O(3) quantum rotors on the Shastry–Sutherland lattice

Each site of the infinite Shastry–Sutherland lattice (a square lattice with orthogonal diagonals in every second square) has a unit vector n with 3 components, whose squared angular momentum L² has levels l(l + 1). A site has 4 square bonds and 1 diagonal bond.
H = ½ Σ L_i² − ½ Σ_square n_i·n_j − ¼ Σ_diagonal n_i·n_j.
Bound the ground-state energy per site, e.

Bounds are rounded outwards (lower ones down, upper ones up). Gaps come from the printed bounds.

Write the coupling as −(9/8)n·γn, where the matrix γ has 2/9 on square bonds and 1/9 on diagonal bonds. Then −1 ≤ γ ≤ 1, and dropping L² gives e ≥ −9/8. Next give each bond the share |γ_ij| of its ends' kinetic energy. Its ground state is rotation invariant, and there it is |γ_ij| times the pendulum L² − (9/4) cos θ, with cos θ = n_i·n_j, which is tridiagonal on the zonal harmonics C_l, since cos θ C_l = ((l + 1)C_(l+1) + l C_(l−1))/(2l + 1). Its off-diagonal entries are negative, so putting any positive numbers in place of the C_l bounds it by the least ratio of a row's value to its C_l. Successive ratios C_l/C_(l−1) = 0.303, 0.137, 0.0765, 0.0515, 1, 1, … give at least −0.6822. The shares add up to ½ per site, so e ≥ −0.342.

Completing a square gives L_i² ≥ div F_i − F_i² for any tangent field F_i. For a matrix B = b(γ), let F_i be the part of (Bn)_i tangent to the sphere, and s = n_i·(Bn)_i. Then L_i² ≥ 2(B_ii − s) + s² − (Bn)_i², and s² − 2s ≥ −1. What is left of H is a quadratic form in unit vectors, which its extreme eigenvalue bounds, so
e ≥ tr b − 1/2 − ½ max(b² + (9/4)γ),
with the trace taken per site and the maximum over −1 ≤ γ ≤ 1. Closed walks, with steps u = 2/9 and v = 1/9, give tr γ² = 4u² + v² = 17/81, tr γ³ = 6u²v = 8/243, tr γ⁴ = 36u⁴ + 16u²v² + v⁴ = 641/6561, tr γ⁵ = 120u⁴v + 20u²v³ ≈ 0.0339 and tr γ⁶ = 400u⁶ + 360u⁴v² + 36u²v⁴ + v⁶ ≈ 0.0593, while tr γ = 0.
b = 1.431 − 0.786γ has tr b = 1.431 and b² + (9/4)γ = 2.047761 + 0.000468γ + 0.617796γ² ≤ 2.6661, so e ≥ −0.403.
b = 1.528 − 0.822γ − 0.367γ² has tr b ≈ 1.45098 and b² + (9/4)γ = 2.334784 − 0.262032γ − 0.445868γ² + 0.603348γ³ + 0.134689γ⁴ ≤ 2.365, so e ≥ −0.232.
b = 1.524 − 0.748γ − 0.32γ² − 0.186γ³ has tr b ≈ 1.45072 and b² + (9/4)γ = 2.322576 − 0.029904γ − 0.415856γ² − 0.088208γ³ + 0.380656γ⁴ + 0.11904γ⁵ + 0.034596γ⁶ ≤ 2.3232, so e ≥ −0.211.
The spherical model's b = √(2.25 − (9/4)γ) has tr b ≥ 1.4437 by Gauss quadrature, so e ≥ −0.182, which is the spin-wave energy less 1/2.

From above, independent rotors with |ψ|² = exp(κ cos θ) have ⟨cos θ⟩ = m(κ) = coth κ − 1/κ and energy ¼κm − (9/8)m². At κ = 1.9, m = 0.5194 and e ≤ −0.056. Let h = (9/4)γn. The Jastrow state |ψ|² = exp(½β Σ n·h) has, by parts, the energy (¼β − ½)⟨n·h⟩. Take β = 0.81. Given the neighbours, n·h has the mean |h|m(β|h|). As m(x)/x falls, |h| ≤ 9/4, and ⟨h²⟩ ≥ 17/16 by Griffiths' inequality, ⟨n·h⟩ ≥ (17/36)m(1.8225) ≥ 0.2384, and e ≤ −0.070. Let |ψ|² be the distribution of the directions of Gaussian vectors, each component with covariance R = (9/4 + 0.1 − (9/4)γ)^(−1/2). Their correlation ρ ≥ 0.1777 and 0.1431 across bonds gives ⟨n_i·n_j⟩ = (8/(3π))ρ ₂F₁(½, ½; 5/2; ρ²) ≥ 0.1513 and 0.1217. The kinetic energy is ⅛ of the Fisher information under rotations, which forgetting the lengths can't raise. So it is at most ¾(R_ii (R⁻¹)_ii − 1) ≤ 0.09217, and e ≤ 0.09217 − 0.1513 − 1/8 × 0.1217 ≤ −0.074.

The table collects the lower bounds, by the degree of b. Gaps to −0.074 are relative to the best trial state's |e|, 0.074.
method | e ≥ | gap | seconds
single bonds | −0.342 | 362% | –
degree 1 | −0.403 | 445% | 0.005
degree 2 | −0.232 | 214% | 0.009
degree 3 | −0.211 | 185% | 0.009
degree 5 | −0.192 | 159% | 0.02
degree 8 | −0.185 | 150% | 0.05
square root | −0.182 | 146% | 0.1
So −0.182 ≤ e ≤ −0.074. Second-order perturbation theory gives −(2 × 1/4 + 1/2 × 1/16)/6 ≈ −0.089, which isn't excluded. Spin waves give −9/8 + 1.444 ≈ 0.32, above a trial state.

With the coupling scaled, and the better lower bound's gap relative to the size of the upper bound:
factor | e ≥ (bonds) | e ≥ (square root) | e ≤ | state | gap
1/8 | −0.00657 | −0.00213 | −0.00137 | Jastrow | 55%
1/4 | −0.0260 | −0.0088 | −0.0054 | Jastrow | 63%
1/2 | −0.0990 | −0.0376 | −0.0205 | Jastrow | 83%
2 | −1.018 | −0.709 | −0.527 | product | 35%
4 | −2.642 | −2.113 | −1.887 | product | 12%
16 | −14.03 | −12.73 | −12.37 | product | 2.9%